Conditions for an energy difference from 2-RDM bounds: 5 electrons in 7 orbitals of GeS⁻ at 2.15 Å

GeS⁻, with its nuclei 2.15 Å apart along z. We keep 5 electrons in 7 localized ROHF/def2-SVP orbitals of the doublet, and freeze the other 44. Filled in the mean field: 1 = s(Ge), 2 = πy(Ge–S). Half filled: 3 = πx*(Ge–S). Empty: 4 = πy*(Ge–S), 5 = outer hybrid(Ge), 6 = outer sd(Ge), 7 = outer dxy(Ge). Outer orbitals lie beyond the valence shells.

H = Σ h_pq E_pq + ½ Σ (pq|rs)(E_pq E_rs − δ_qr E_ps), where E_pq = a_p†a_q + b_p†b_q, and a and b annihilate up and down electrons. Our bounds are for this finite model, defined by these rounded integrals, with h_pq = h_qp, (pq|rs) = (qp|rs) = (rs|pq) and all others zero. Repulsion integrals under 5 were replaced by their mean field. All energies are in millihartree.
h11 = −1399, h22 = −1162, h33 = −1067, h44 = −1087, h55 = −688, h66 = −654, h77 = −659, h15 = 154, h16 = 81, h24 = −47, h56 = −26
(11|11) = 413, (11|22) = 214, (11|33) = 323, (11|44) = 328, (11|55) = 330, (11|66) = 356, (11|77) = 360, (22|22) = 389, (22|33) = 234, (22|44) = 275, (22|55) = 199, (22|66) = 228, (22|77) = 241, (33|33) = 307, (33|44) = 283, (33|55) = 273, (33|66) = 320, (33|77) = 322, (44|44) = 328, (44|55) = 275, (44|66) = 309, (44|77) = 330, (55|55) = 286, (55|66) = 295, (55|77) = 297, (66|66) = 357, (66|77) = 345, (77|77) = 381
(12|12) = 9, (13|13) = 64, (14|14) = 63, (15|15) = 48, (16|16) = 38, (17|17) = 32, (23|23) = 5, (24|24) = 60, (25|25) = 7, (26|26) = 7, (27|27) = 13, (34|34) = 16, (35|35) = 19, (36|36) = 59, (37|37) = 49, (45|45) = 17, (46|46) = 28, (47|47) = 49, (56|56) = 15, (57|57) = 7, (67|67) = 11
(11|15) = −77, (11|16) = −39, (11|24) = 57, (11|56) = −10, (22|15) = −15, (22|16) = −11, (22|24) = −66, (22|56) = −23, (33|15) = −52, (33|24) = 25, (33|56) = −21, (44|15) = −40, (44|16) = −36, (44|24) = 26, (44|56) = −20, (55|15) = −48, (55|16) = −21, (55|24) = 40, (55|56) = −8, (66|15) = −59, (66|16) = −9, (66|24) = 45, (66|56) = −24, (77|15) = −55, (77|16) = −16, (77|24) = 52, (77|56) = −25
(12|14) = 23, (12|25) = 5, (12|26) = −6, (12|37) = 18, (12|45) = 6, (12|46) = −12, (13|27) = 21, (13|35) = −18, (13|36) = 51, (13|47) = 47, (14|25) = 10, (14|26) = −14, (14|37) = 47, (14|45) = 13, (14|46) = −34, (15|16) = 9, (15|24) = −11, (16|24) = −11, (16|56) = −7, (17|23) = 9, (17|34) = 22, (17|67) = 7, (23|34) = 5, (25|37) = 8, (25|45) = 9, (25|46) = −6, (26|37) = −7, (26|45) = −5, (26|46) = 12, (27|36) = 16, (27|47) = 22, (34|67) = 5, (35|36) = −12, (35|47) = −9, (36|47) = 32, (37|45) = 9, (37|46) = −15, (45|46) = −7

Let Δ be the energy of the lowest triplet with 4 electrons less that of the lowest doublet with 5, which is an ionization energy within these orbitals. The difference of two lower bounds only estimates Δ. A rigorous window takes each lower bound against the other state's upper bound, so its width is the sum of the two gaps. Which conditions narrow it? The variational 2-RDM (two-electron reduced density matrix) lower bound, or bootstrap, is a semidefinite program. Its unknowns are the one- and two-body moments (expectation values), and it minimizes ⟨H⟩ under conditions that the true state meets. The moments that it finds, the minimizer, need not be those of any state. They can be taken real, and averaged over spin rotations and the changes of orbitals' signs that leave H unchanged. For an open shell, averaging over rotations makes the program smaller but the bound weaker. We start with the sum rules ⟨N⟩ = 5, ⟨E_pq N⟩ = 5⟨E_pq⟩ and ⟨S²⟩ = ¾ for the doublet, or ⟨N⟩ = 4, ⟨E_pq N⟩ = 4⟨E_pq⟩ and ⟨S²⟩ = 2 for the triplet, and with ⟨O†O⟩ ≥ 0 for every O that removes two electrons (the P condition), adds two (Q) or moves one (G). At each step we try further conditions, going on to larger ones, up to a limit, if none gains much. We shortlist them by their results, and from that list keep for both states the cheapest that narrows the window at least three quarters as much as the best. Where a cost differs between the states we give the larger.

For orbital 1, say, α1 = a1†a1, β1 = b1†b1, α1′ = 1 − α1, n1 = E11, m1 = 2 − n1, q1 = n1 − 1, S1 is its spin, and s1 and d1 project on single and double occupation. Numbers are computed in floating point unless they are called proved. Proved bounds are rounded outwards. Unproved energies and gains can be off by 1 in their last digit, as we round them so that they add up. Working uses the printed numbers, an expectation value given without working uses the unrounded moments, and a 0 may be a small number rounded.

The upper bounds come from trial states. Their main configurations are given as the number of electrons in each orbital, with their weights rounded down.
With 5 electrons, the lowest doublet eigenvector is at −3534.011, with 2210000 95.2%, 2012000 1.5%, 2111000 0.70%, 0212000 0.70%, 1210010 0.50%, 1201001 0.42%.
With 4 electrons, the lowest triplet eigenvector is at −3426.835, with 2101000 97.4%, 0121000 1.1%, 1110001 0.54%, 1101010 0.33%, 1101100 0.15%, 0101200 0.13%.
They put Δ at 107.176.

Step 1. P, Q and G leave gaps of 9.362 and 25.367. So the difference of the two lower bounds has an error of −16.005, and the window on Δ has width 34.729.

We look at the doublet. We show a few of the moments, rounded, in units of 10⁻⁴. We mostly pick ones that differ a lot from the trial state's, or that a test below depends on.
moment | meaning | trial state | minimizer
d4 | πy*(Ge–S) doubly occupied | 232 | 278
n4 | electrons in πy*(Ge–S) | 606 | 1103
q3 | excess electrons in πx*(Ge–S) | −39 | −430
s3 | πx*(Ge–S) singly occupied | 9940 | 9524
S3·S4 | spin correlation of πx*(Ge–S) and πy*(Ge–S) | 16 | 226
E42² | a pair from πy(Ge–S) to πy*(Ge–S) | −2479 | −2861
E41E73 | electrons from s(Ge) to πy*(Ge–S) and from πx*(Ge–S) to outer dxy(Ge) | −748 | −960
Against the trial state, the minimizer changes the terms of H that move no electrons by +11.41. Among the others, it saves most on moving two electrons from s(Ge) and πx*(Ge–S) to πy*(Ge–S) and outer dxy(Ge) (−2.67), then a pair from πy(Ge–S) to πy*(Ge–S) (−2.29), then two electrons from πy(Ge–S) and πx*(Ge–S) to outer sd(Ge) and outer dxy(Ge) (−1.97).

To find the numbered tests, we scan thousands of simple inequalities at the minimizer, and pick a few that it breaks, favouring short ones with a large estimated gain.

(1) The spin of πx*(Ge–S) can couple to πy*(Ge–S) only while that holds one electron, and S3·S4 is −¾ in a singlet and ¼ in a triplet. So S3·S4 ≤ ¼ s4.
⟨¼ s4 − S3·S4⟩ = ¼(547) − 226 ≈ −89, which is impossible. The trial state gives 19.8.

We look at the triplet. The unit is now 10⁻³.
moment | meaning | trial state | minimizer
q2 | excess electrons in πy(Ge–S) | −1 | 515
q4 | excess electrons in πy*(Ge–S) | −6 | −595
s4 | πy*(Ge–S) singly occupied | 994 | 344
q2q4 | excess electrons in πy(Ge–S) times excess electrons in πy*(Ge–S) | −1 | −577
E42 | an electron from πy(Ge–S) to πy*(Ge–S) | −2 | 116
Against the trial state, the minimizer changes the terms of H that move no electrons by +14.34. Among the others, it saves most on moving an electron from πy(Ge–S) to πy*(Ge–S) (−13.70), then a pair from πy(Ge–S) to πy*(Ge–S) (−12.40), then a pair from s(Ge) to πy*(Ge–S) (−10.79).

(2) An orbital that is empty or doubly occupied acts as a spin ½ (Anderson's pseudospin), which adding a pair flips. W = ¼[(n1 − 1)(n2 − 1) + (E12² + E21²)] is a product of the pseudospins of s(Ge) and πy(Ge–S). It is ¼ or −¾ if neither is singly occupied, and otherwise 0. So W ≤ ¼(1 − s2).
⟨¼(1 − s2) − W⟩ = ⟨¼ − ¼ q2 − ¼ s2 + ¼ m1q2 − ½ E21²⟩ = 250 − ¼(515) − ¼(444) + ¼(−40) − ½(25) = −12.25, which is impossible. The trial state gives 0.4.

(3) An odd number of electrons in πy*(Ge–S) leaves a net spin. With Y = 2 q2 + q4 and T = S4 + 2 S6, Y + 2Tz is odd, so its square is at least 1, and averaging over rotations gives 3Y² + 4T² ≥ 3.
⟨Y²⟩ = ⟨5 − 4 s2 − s4 + 4 q2q4⟩ = 5000 − 4(444) − 344 + 4(−577) = 572
⟨T²⟩ = ⟨¾ s4 + 3 s6 + 4 S4·S6⟩ = ¾(344) + 3(3) + 4(−1) = 263
⟨3Y² + 4T² − 3⟩ = 3(572) + 4(263) − 3000 = −232, which is impossible. The trial state gives 45. Mixing in 232/277 ≈ 84% of the trial state would repair it, so alone it can close at most that much of the gap.

Erdahl's T1 condition is ⟨O†O + OO†⟩ ≥ 0 for any sum O of products of three annihilators. The three-body terms cancel. T2 is like T1, but for products of a creator followed by two annihilators. T2′ extends T2 by letting each of its two squares add its own single annihilators, on any of the same orbitals, to O. Braces limit O to some orbitals. Three sets in braces give the orbitals for each of O's three factors. Doublet or quartet limits O to that spin. We can ask that a few orbitals have a positive reduced density matrix, with only the electron numbers and spins that the other orbitals can complete. Its higher moments are new unknowns, shared with any other condition on those orbitals.
A condition's cost is its number of Lagrange multipliers: one for an equation or inequality, and r(r + 1)/2 for each spin block with r rows, which makes 3724 for P, Q and G. Its gain is the rise in the bound when we add it and solve again.
To search for good orbitals for a type of condition, we estimate the gains of many choices for one state, solve with up to three of the most promising, and list the best for that state. Other candidates may just take the orbitals of a numbered test. In all we solve with 15 conditions, and list 10.
condition | cost | doublet's gain | triplet's gain | error | width
(3) alone | 1 | 0.000 | 0.603 | −15.402 | 34.126
(2) alone | 1 | 0.003 | 0.466 | −15.542 | 34.260
(1) for every choice of orbitals | 42 | 0.244 | 0.436 | −15.813 | 34.049
(2) for every choice of orbitals | 42 | 0.003 | 0.466 | −15.542 | 34.260
density matrix of {2,4,6} | 104 | 0.045 | 1.141 | −14.909 | 33.543
T1 on {1,2,3,4} | 220 | 1.084 | 3.188 | −13.901 | 30.457
T2′ on {1,4}†{1,2}{2,4} | 231 | 0.536 | 2.283 | −14.258 | 31.910
doublet T2 on {1,2}†{1,2,3}{1,2,3,4} | 465 | 0.797 | 2.447 | −14.355 | 31.485
T2′ on {1,2}†{1,2,3}{2,3,4} | 744 | 0.833 | 2.624 | −14.214 | 31.272
density matrix of {1,2,3,4} | 847 | 3.111 | 22.753 | +3.637 | 8.865
We keep the density matrix of {1,2,3,4}, and the gaps become 6.251 and 2.614.

Step 2. The doublet has the larger gap. The unit is now 10⁻⁴.
moment | meaning | trial state | minimizer
m2 | holes in πy(Ge–S) | 438 | 570
m1m2 | holes in s(Ge) times holes in πy(Ge–S) | 47 | 215
n5n7 | electrons in outer hybrid(Ge) times electrons in outer dxy(Ge) | 1 | 67
E75² | a pair from outer hybrid(Ge) to outer dxy(Ge) | 17 | 42
E72E63 | electrons from πy(Ge–S) to outer dxy(Ge) and from πx*(Ge–S) to outer sd(Ge) | −280 | −892

The negative eigenvalues of the whole T1 matrix, over spin orbitals, add up to −475 in those units, with most weight on products of the orbitals 227 (10%), 127 (9%), 247 (8%) and 124 (7%). Those of T2 add up to −5082, led by 1†13 (4%), 1†14 (3%), 4†27 (3%) and 5†17 (3%).

(4) This tests the amplitude for moving a pair from outer hybrid(Ge) to outer dxy(Ge) with the T2 operators u = a5†a4a7 and v = b7†a4b5, writing (u,v) for ⟨u†v + vu†⟩.
(u,u) = ⟨α4α5′α7 + α4′α5α7′⟩ = ⟨½ n5 − ¼ n4n5 + ¼ n4n7 − ¼ n5n7 − ⅓ S4·S5 + ⅓ S4·S7 − ⅓ S5·S7⟩ = ½(91) − ¼(39) + ¼(75) − ¼(67) − ⅓(7) + ⅓(−46) − ⅓(4) = 18.75
(v,v) = ⟨α4β5β7′ + α4′β5′β7⟩ = ⟨½ n7 + ¼ n4n5 − ¼ n4n7 − ¼ n5n7 − ⅓ S4·S5 + ⅓ S4·S7 − ⅓ S5·S7⟩ = ½(91) + ¼(39) − ¼(75) − ¼(67) − ⅓(7) + ⅓(−46) − ⅓(4) = 0.75
(u,v) = ⟨a7†b7†b5a5⟩ = ⟨½ E75²⟩ = ½(42) = 21
For O = u − v, (O,O) = 18.75 + 0.75 − 2(21) = −22.5, which is impossible. The trial state gives 26.9.

We solve with 38 conditions, and list 11. From a long list like this one we also drop some at random, but never the best of all for that state.
condition | cost | doublet's gain | triplet's gain | error | width
(4) with any coefficients | 3 | 0.054 | 0.000 | +3.583 | 8.811
T2 on {5,7}†{4}{5,7} | 46 | 0.075 | 0.000 | +3.562 | 8.790
T2′ on {1,6}†{4,7}{1,3,6} | 673 | 0.000 | 0.547 | +4.184 | 8.318
T1 on {1,2,3,4,7} | 875 | 0.247 | 0.016 | +3.406 | 8.602
T2′ on {1,5,6,7}†{1,6}{2,3} | 1126 | 0.400 | 0.046 | +3.283 | 8.419
T1 on {2,3,4}{1,2,4,6}{2,3,6,7} | 1675 | 0.554 | 0.023 | +3.106 | 8.288
density matrices of {1,3,5,6} and {3,4,6,7} | 1694 | 1.361 | 0.727 | +3.003 | 6.777
T2 on {1,2,6,7}†{3,4,6}{1,3,4,7} | 3906 | 1.202 | 0.843 | +3.278 | 6.820
all of T1 | 6958 | 1.282 | 0.133 | +2.488 | 7.450
doublet T2 on {1,2,3,5,6}†{1,3,7}{1,2,3,4,6} | 8515 | 1.407 | 0.556 | +2.786 | 6.902
quartet T2 | 10878 | 2.354 | 1.087 | +2.370 | 5.424
We keep quartet T2, and the gaps become 3.897 and 1.527.

Step 3. The doublet has the larger gap.
moment | meaning | trial state | minimizer
n4 | electrons in πy*(Ge–S) | 606 | 730
q3 | excess electrons in πx*(Ge–S) | −39 | −116
s3 | πx*(Ge–S) singly occupied | 9940 | 9851
E41E73 | electrons from s(Ge) to πy*(Ge–S) and from πx*(Ge–S) to outer dxy(Ge) | −748 | −872
E72E63 | electrons from πy(Ge–S) to outer dxy(Ge) and from πx*(Ge–S) to outer sd(Ge) | −280 | −686

We solve with 8 conditions, and list 5.
condition | cost | doublet's gain | triplet's gain | error | width
density matrix of {1,3,5,6} | 847 | 0.313 | 0.053 | +2.110 | 5.058
all of T1 | 6958 | 0.410 | 0.059 | +2.019 | 4.955
T2′ on {1,3,4,5,6,7}†{1,3}{1,2,3,4,6} | 7008 | 1.524 | 0.302 | +1.148 | 3.598
doublet T2 on {1,2,6,7}†{1,2,3,4}{2,3,4,6,7} | 7750 | 0.458 | 0.315 | +2.227 | 4.651
T2 on {1,2,4,5,6,7}†{1,2,4}{1,2,3,4,5} | 9486 | 0.294 | 0.028 | +2.104 | 5.102
We keep T2′ on {1,3,4,5,6,7}†{1,3}{1,2,3,4,6}, and the gaps become 2.373 and 1.225.

For comparison, P, Q and G would leave 5.475 and 20.523 with all of T1 at a cost of 6958, or 0.254 and 17.244 with all of T2′ at a cost of 74781.

For the member of the multiplet with Sz = S, which S₊ annihilates, instead of the average over rotations, P, Q and G alone would cost 10675 and leave an energy gap of 3.817 for the doublet and 0.268 for the triplet.

For the conditions that we kept, the Lagrange multipliers write H as a constant plus terms with nonnegative expectation values (a sum-of-squares certificate, too long to print). Rounding them and the trial states, checking in exact arithmetic and rounding the result outwards proves −3536.384 ≤ E(doublet) ≤ −3534.010 and −3428.060 ≤ E(triplet) ≤ −3426.834.
So 105.950 ≤ Δ ≤ 109.550.